How a potential on C2 polarizes the rest of CH₂CHCHCHCHO

C₅H₆O is the planar all-trans zigzag CH₂–CH–CH–CH–CH–O, numbered 1 to 6 in that order. Its chain bonds lie in the yz plane at ±30° to +y, with the even atoms towards +z, and all its angles are 120°. It has C1–C2 = 1.35, C2–C3 = 1.46, C3–C4 = 1.36, C4–C5 = 1.47, C5–O6 = 1.22 and C–H = 1.09 Å. Ĥ is the Coulomb Hamiltonian of 6 π electrons (38 more are frozen) in 6 orbitals: π₁² π₂² π₃² of Hartree–Fock (RHF) in cc-pVDZ, and the 3 virtual π combinations closest to the STO-3G space. Its rounded integrals define a finite-basis problem, not the continuum one. Energies are in Eh, with totals counted from E(RHF) = −267.669 Eh. The Fock levels are π₁ −0.531 (46% on O6), π₂ −0.453 (32% on C2), π₃ −0.336, π₄ 0.145 (26% on C3), π₅ 0.286 (30% on C5) and π₆ 0.386. Percentages are uncertified weights of orbitals on atoms and, below, of vectors in excitations i → a of the RHF determinant (only the largest are listed).

ψ is the lowest of 175 ¹A′ states (in Cs), with energy E₀. Let O_b be the number of π electrons on atom b, in Löwdin-orthogonalized projections of the valence STO-3G functions. Adding −εO_a to Ĥ, where a is C2, changes ⟨O_b⟩ by εR_b to first order. Bound R_b, first when b is C3. Bounds are rounded outwards. Widths are taken from the printed bounds; other table entries, intermediate steps and diagnostics use unrounded values.

As an exception, the self-response's ratio to the uncoupled one comes from the printed numbers. Its range is rounded outwards.

R_b = 2⟨f|K⁻¹|g⟩, where K = Ĥ − E₀, and f and g are the parts of O_aψ and O_bψ orthogonal to ψ. An untimed diagonalization, then verified, supplies ψ and the gap in K ⪰ Δ for each symmetry in which f has a part:
symmetry | states | lowest state | Δ | f consists of | ‖f‖ | ‖g‖ | ⟨f, g⟩
¹A′ | 174 | 21% π₃² → π₄² | 0.312 | 34% π₂ → π₅ and 24% π₂ → π₆ | 0.5843 | 0.5825 | −0.0566

For any x and y, with residuals r = f − Kx and s = g − Ky, J = ⟨f, y⟩ + ⟨x, s⟩ is off by ⟨r|K⁻¹|s⟩. As ‖2K⁻¹ − 1/Δ‖ ≤ 1/Δ, R_b lies in 2J + (⟨r, s⟩ ± ‖r‖‖s‖)/Δ (Barnsley–Robinson). With x = y = 0 this is (−0.05658 ± 0.5843×0.5825)/0.312 ≈ [−1.28, 0.91]. Taking x = f/ω, with f's mean excitation energy ω = 0.546, and y likewise, gives −0.1402 + (−0.004621 ± 0.07933×0.1229)/0.312 ≈ [−0.187, −0.123]. Later rows make J stationary in larger spaces: the span of O_cψ over all atoms c, or excitations of the determinant. Widths are relative to the uncertified R_b = −0.159.
x and y | dimension | ms | 2J | centre shift | ± | R_b | relative width | R_a
x = y = 0 | 0 | 0.6 | 0 | −0.181 | 1.091 | [−1.28, 0.91] | 1380% | [0.00, 2.19]
x ∝ f, y ∝ g | 1 | 0.7 | −0.1402 | −0.0148 | 0.0312 | [−0.187, −0.123] | 40% | [1.251, 1.292]
span of all O_cψ | 5 | 1 | −0.1572 | −0.0013 | 0.0103 | [−0.169, −0.148] | 13% | [1.269, 1.282]
singles | 9 | 0.9 | −0.152 | −0.019 | 0.418 | [−0.59, 0.25] | 528% | [1.06, 1.87]
up to doubles | 54 | 1 | −0.149 | −0.022 | 0.38 | [−0.56, 0.21] | 484% | [1.08, 1.85]
up to triples | 119 | 1 | −0.1591 | 0.0012 | 0.0227 | [−0.181, −0.135] | 29% | [1.268, 1.310]
up to quadruples | 164 | 1 | −0.1586 | −0.0003 | 0.0159 | [−0.175, −0.142] | 21% | [1.269, 1.302]
up to quintuples | 173 | 2 | −0.1587911 | 0.0000193 | 0.0000193 | [−0.158792, −0.158752] | 0.025% | [1.274486, 1.274496]

The 5 vectors made from the correlated ψ give an interval 37 times narrower than the 54 excitations of the determinant.

For all atoms, beside the uncertified sum over uncoupled RHF orbitals:
b | bonds from C2 | ⟨f, g⟩ | uncoupled | x ∝ f, y ∝ g | span of all O_cψ | up to quintuples | first of all the trial spaces to fix the sign
C2 | 0 | 0.3414 | 1.407 | [1.251, 1.292] | [1.269, 1.282] | [1.274486, 1.274496] | x ∝ f, y ∝ g
C1 | 1 | −0.2842 | −1.342 | [−1.160, −1.109] | [−1.147, −1.133] | [−1.138736, −1.138734] | x ∝ f, y ∝ g
C3 | 1 | −0.0566 | −0.092 | [−0.187, −0.123] | [−0.169, −0.148] | [−0.158792, −0.158752] | x ∝ f, y ∝ g
C4 | 2 | −0.0010 | 0.027 | [−0.023, 0.040] | [0.004, 0.025] | [0.014825, 0.014847] | span of all O_cψ
C5 | 3 | −0.0003 | −0.002 | [−0.031, 0.025] | [−0.018, 0.012] | [−0.00292, −0.00280] | up to quintuples
O6 | 4 | 0.0007 | 0.002 | [−0.025, 0.041] | [−0.003, 0.025] | [0.01096, 0.01111] | up to quintuples

The signs provably alternate with the number of bonds. By the best bounds on R_a, the self-response is 0.90 to 0.91 times the uncoupled one.